Closed-form bounds for a Möbius ladder with 5 rungs in the Hubbard model

The 10 sites have one orbital each, and the 15 bonds are 1–2–…–10, 1–6, 1–10, 2–7, 3–8, 4–9 and 5–10. The Hamiltonian is H = −t Σ hᵢⱼ + U Σ nᵢ↑nᵢ↓, where hᵢⱼ = Σσ (c†ᵢσ cⱼσ + h.c.) hops along a bond. Here t = 1 and U = 12, so energies are in units of t.

We bracket E₀, the lowest energy of this finite lattice model with 10 electrons, from the bond graph and its spectrum. Working figures are rounded, while bounds come from interval arithmetic.

Bounds are rounded outwards (lower ones down, upper ones up), and working figures to the nearest. Gaps and percentages come from the printed bounds.

The graph is bipartite, with the five sites 1, 3, 5, 7 and 9 on one sublattice and five on the other, so by Lieb's theorem the ground state has spin 0. Its adjacency matrix A has no zero eigenvalues, and the eigenvalues are ±x, where y = x² solves y⁵ − 15y⁴ + 65y³ − 105y² + 55y − 9 = 0. So x = 3, 1.6180 (twice) and 0.6180 (twice). Dropping the repulsion gives E₀ ≥ −2Σx ≥ −14.945.

At half filling the repulsion equals 6Σ(nᵢ − 1)². Give each site all of its repulsion and half of each hop. Its d neighbours act as one orbital with hopping √d/2, so that star's lowest energy is 3 − √(9 + d). With 10 of degree 3, E₀ ≥ −10×0.4642 = −4.6420.

Langer and Mattis's bound splits H − 30 by spin, into two copies of Tσ + 3Σsᵢ(nᵢσ − ½), where Tσ is one spin's hopping and sᵢ = 2nᵢ,−σ − 1 = ±1 is conserved. With s the diagonal matrix of those signs, each is at least −½tr√(A² + 9 − 3(As + sA)). Changing sign on one sublattice reverses only the last term, so by concavity it can be dropped:
E₀ ≥ 30 − tr√(A² + 9) ≈ 30 − 2(4.2426 + 2×3.4085 + 2×3.0630) = −4.3712, and the certified bound is E₀ ≥ −4.372.

Counting closed walks avoids the eigenvalues. From tr A² = 30, Jensen's inequality gives E₀ ≥ 30 − 10√(3 + 9) ≥ −4.642. The graph has 15 bonds, 30 two-bond paths, 60 three-bond paths, 10 three-armed stars, five 4-cycles, 20 tailed 4-cycles and 15 6-cycles, so tr A⁴ = 2×15 + 4×30 + 8×5 = 190 and tr A⁶ = 2×15 + 12×30 + 6×60 + 12×10 + 48×5 + 12×20 + 12×15 = 1530. The Gauss rule with these moments of y = x² has nodes at the roots of 5y² − 48y + 49, 1.161 and 8.439, with weights 7.473 and 2.527. It can only overestimate √(y + 9), whose fourth derivative is negative, so E₀ ≥ −4.374, which recovers 99% of the 0.270 that Jensen lost.

For upper bounds, let the two spins fill the negative levels of −A with opposite staggered potentials ±Δ. At Δ = 5.8, with ω = √(x² + Δ²), each eigenvalue ±x contributes −x²/ω to the hopping energy and Δ/ω to the total staggered moment.

x | eigenvalues | ω | x²/ω | Δ/ω
3.0000 | 2 | 6.5299 | 1.3783 | 0.8882
1.6180 | 4 | 6.0215 | 0.4348 | 0.9632
0.6180 | 4 | 5.8328 | 0.0655 | 0.9944

The hopping energy is −4.7578, and the moment per site is m = 0.96068. Each site's double occupancy is (1 − mᵢ²)/4, and uneven moments only lower the total, so this spin-density wave's repulsion is at most 30(1 − m²) ≈ 2.3128, and E₀ ≤ −2.444.

A product of singlets puts the two-electron ground state on 1–10, 2–7, 3–8, 4–9 and 5–6 (6 − √40 = −0.3246 each). The other 10 bonds average to zero, so E₀ ≤ −1.622.

With the spin-density wave, −4.372 ≤ E₀ ≤ −2.444, a gap of 79% of that state's binding energy from separate sites. Redoing the closed-form constructions at other U, with Δ retuned (to 0, the free determinant, for U ≤ 2), gives:

U | E₀ ≥ | ≤ spin-density wave | ≤ product of singlets | gap to the best of these
0.5 | −13.769 | −13.694 | −8.827 | 0.55%
1 | −12.737 | −12.444 | −7.807 | 2.4%
2 | −11.037 | −9.944 | −6.180 | 11%
4 | −8.636 | −6.402 | −4.142 | 35%
8 | −5.875 | −3.574 | −2.360 | 64%
16 | −3.450 | −1.851 | −1.231 | 86%